Levels of a potential that changes its power, bounded by its classical partition function

In the continuum in three dimensions, H = −∇² + V(r) (ħ = 1, mass ½), with V(r) = 0.5r⁴/(1 + r²). Bound the lowest level E for ℓ = 0, 1, 2, 4, 6, 7 and 9, from integrals of the Boltzmann factor e^(−tV). Errors, in brackets, are relative to the kinetic energy.

Bounds are rounded outwards (lower ones down, upper ones up). Errors come from the printed numbers, unless stated otherwise.

Dividing out r^ℓ makes each of these levels a ground state in D = 3 + 2ℓ dimensions. There the classical partition function is Z = cJ/t^(D/2), with J = ∫r^(D−1) e^(−tV) dr and c = 2^(1−D)/Γ(D/2). Golden–Thompson gives e^(−tE) ≤ Z for every t (Symanzik's bound). One can instead bound the kinetic energy by the density's entropy (log-Sobolev), and then use Gibbs' variational principle. That raises the bound to E ≥ (D ln(e/2) − ln Z)/t, which is exact for an oscillator. For comparison, Hardy's inequality gives E ≥ min[V + 0.25(D − 2)²/r²]. From above, ψ = e^(−tV/2) has the energy ⟨V⟩ + 0.25t²⟨V′²⟩, where V′ = r³(2 + r²)/(1 + r²)². Integrals are enclosed in interval arithmetic, and errors are measured from the middle of a validated node count's interval.

For ℓ = 0, D = 3, c = 1/(2√π) and 1.82463 < E < 1.82464, with a kinetic energy near 1.01.
- Hardy's inequality gives the minimum of V + 0.25/r², at r ≈ 0.92, so E ≥ 0.48 (133%).
- Symanzik, at t = 2.1: J ≈ 0.7149 and ln Z ≈ −2.714, so E ≥ 1.29 (53%).
- Log-Sobolev, at t = 1.48: J ≈ 1.07915, so tE is at least about 0.92056 + 1.77740, and E ≥ 1.8229 (0.17%). Numerically, Gibbs' step causes 79% of the unrounded error.
- The trial state, at t = 1.46: ⟨V⟩ ≈ 0.824487 and ⟨V′²⟩ ≈ 1.8908074, so E ≤ 1.8321 (0.74%).

The log-Sobolev bound in the other sectors:
ℓ | c | t | J | ln Z | lower
1 | 1/(12√π) | 1.45 | 2.512339 | −3.064966 | 3.17188 (0.046%)
2 | 1/(120√π) | 1.436 | 9.385883 | −4.387165 | 4.55092 (0.016%)
4 | 1/(30240√π) | 1.424 | 314.56675 | −7.0821734 | 7.343788 (0.0026%)
6 | 1/(17297280√π) | 1.42 | 23186.799 | −9.8170129 | 10.154792 (0.00066%)
7 | 1/(518918400√π) | 1.419 | 248296.48 | −11.1918387 | 11.563309 (0.00038%)
9 | 1/(670442572800√π) | 1.417 | 4.0858968×10⁷ | −13.9376225 | 14.383579 (0.00014%)

The other two lower bounds, the trial state's upper bound, and the true level with its uncertified kinetic energy:
ℓ | Hardy | Symanzik | trial state | E between | ⟨T⟩
1 | 1.77 (82%) | 2.26 (53%) | 3.1762 (0.20%) | 3.172675 and 3.172676 | 1.72
2 | 3.14 (58%) | 3.26 (53%) | 4.5530 (0.070%) | 4.551302 and 4.551303 | 2.44
4 | 5.93 (37%) | 5.30 (53%) | 7.34430 (0.011%) | 7.3438880 and 7.3438881 | 3.86
6 | 8.74 (27%) | 7.36 (53%) | 10.15497 (0.0027%) | 10.1548268 and 10.1548269 | 5.28
7 | 10.14 (24%) | 8.39 (53%) | 11.563416 (0.0014%) | 11.5633319 and 11.5633320 | 5.99
9 | 12.96 (19%) | 10.46 (53%) | 14.383626 (0.00049%) | 14.3835893 and 14.3835894 | 7.41

Hardy beats Symanzik for ℓ = 4, 6, 7 and 9, but never beats log-Sobolev here.